A two-dimensional donor in a disc with a magnetic field and a Neumann wall: local-energy bounds

In effective atomic units, H = ½(−i∇ + A)² − 1/r acts in the 2D continuum region r < 2, with ∂ψ/∂r = 0 at r = 2. The vector potential A_φ = r describes a uniform field B = 2. States go as e^(imφ). Bound E, the lowest level with m = −1, from both sides. Levels are counted within that sector.

Bounds are rounded outwards (lower ones down, upper ones up). Gaps come from the printed numbers.

Here ½(m/r + A_φ)² = 0.5/r² − 1 + ½r².

Put r = 2x and write the radial function as r f(x). On 0 < x < 1,
  Hf = [−x f″ − 3f′ − (4 + 8x − 16x³)f]/(8x).
The boundary condition is f′(1) = −f(1). If f > 0 inside, E lies between the extremes of the local energy e = Hf/f (Barta). For e to stay finite, f needs f′(0) = −(4/3)f(0) (the cusp).

Degree 2 allows:
  f = 9 − 12x + 5x²,
  f′ = −12 + 10x,
  f″ = 10,
  8x·Hf = −64x + 76x² + 104x³ − 192x⁴ + 80x⁵,
  e = (−16 + 19x + 26x² − 48x³ + 20x⁴)/(18 − 24x + 10x²).
Expand both polynomials in x^j(1 − x)^(4 − j):
j | numerator | denominator | ratio
0 | −16 | 18 | −0.89
1 | −45 | 48 | −0.94
2 | −13 | 46 | −0.28
3 | −3 | 20 | −0.15
4 | 1 | 4 | 0.25
The denominators are positive, so f has no other zero and e is a weighted mean of the ratios. Rows 1 and 4 prove −0.94 ≤ E ≤ 0.25.

Degree 6 does better:
  f = 27 − 36x − x² + 16x³ + 11x⁴ − 20x⁵ + 7x⁶,
  f′ = −36 − 2x + 48x² + 44x³ − 100x⁴ + 42x⁵,
  f″ = −2 + 96x + 132x² − 400x³ + 210x⁴,
  8x·Hf = −64x + 52x² + 112x³ − 48x⁴ − 360x⁵ + 388x⁶ + 120x⁷ − 320x⁸ + 112x⁹,
  e = (−16 + 13x + 28x² − 12x³ − 90x⁴ + 97x⁵ + 30x⁶ − 80x⁷ + 28x⁸)/(54 − 72x − 2x² + 32x³ + 22x⁴ − 40x⁵ + 14x⁶).
Expand both polynomials in x^j(1 − x)^(8 − j):
j | numerator | denominator | ratio
0 | −16 | 54 | −0.2963
1 | −115 | 360 | −0.3194
2 | −329 | 1006 | −0.3270
3 | −467 | 1532 | −0.3048
4 | −395 | 1412 | −0.2797
5 | −264 | 832 | −0.3173
6 | −94 | 316 | −0.2975
7 | −18 | 72 | −0.2500
8 | −2 | 8 | −0.2500
Rows 2 and 7, rounded outwards, prove −0.3271 ≤ E ≤ −0.2500.

The next level in the sector is Δ ≈ 2.42 higher. Polynomials fitted to flatten e about a numerical solution's energy, checked exactly, give:
degree | lower | upper | gap/Δ | seconds
4 | −0.341 | −0.242 | 0.041 | 0.009
6 | −0.2943 | −0.2872 | 0.0029 | 0.01
8 | −0.29069 | −0.29012 | 2.4e-4 | 0.02
10 | −0.290412 | −0.290398 | 5.8e-6 | 0.02
13 | −0.2904049668 | −0.2904049583 | 3.5e-9 | 0.03

At E ≈ −0.2904 the eigenfunction's series begins 1 − 1.33x − 0.0429x² + 0.516x³ + 0.591x⁴ − 0.761x⁵, and f/27 begins 1 − 1.33x − 0.0370x² + 0.593x³ + 0.407x⁴ − 0.741x⁵. The printed f of degree 6 has ⟨r⟩ ≈ 1.287, against 1.281 for the eigenfunction (both uncertified). Its bounds are 0.032 Δ apart, while its mean energy is only 5.5e-5 Δ above E (from unrounded values).

Local-energy bounds on the lowest level at five values of m:
m | lower | upper
1 | 1.7095 | 1.7096
0 | −1.8447 | −1.8446
−1 | −0.2905 | −0.2904
−2 | −0.2238 | −0.2237
−3 | −0.0322 | −0.0321
So E lies above the lowest level of m = 0, and below every level of m = 1, −2 and −3.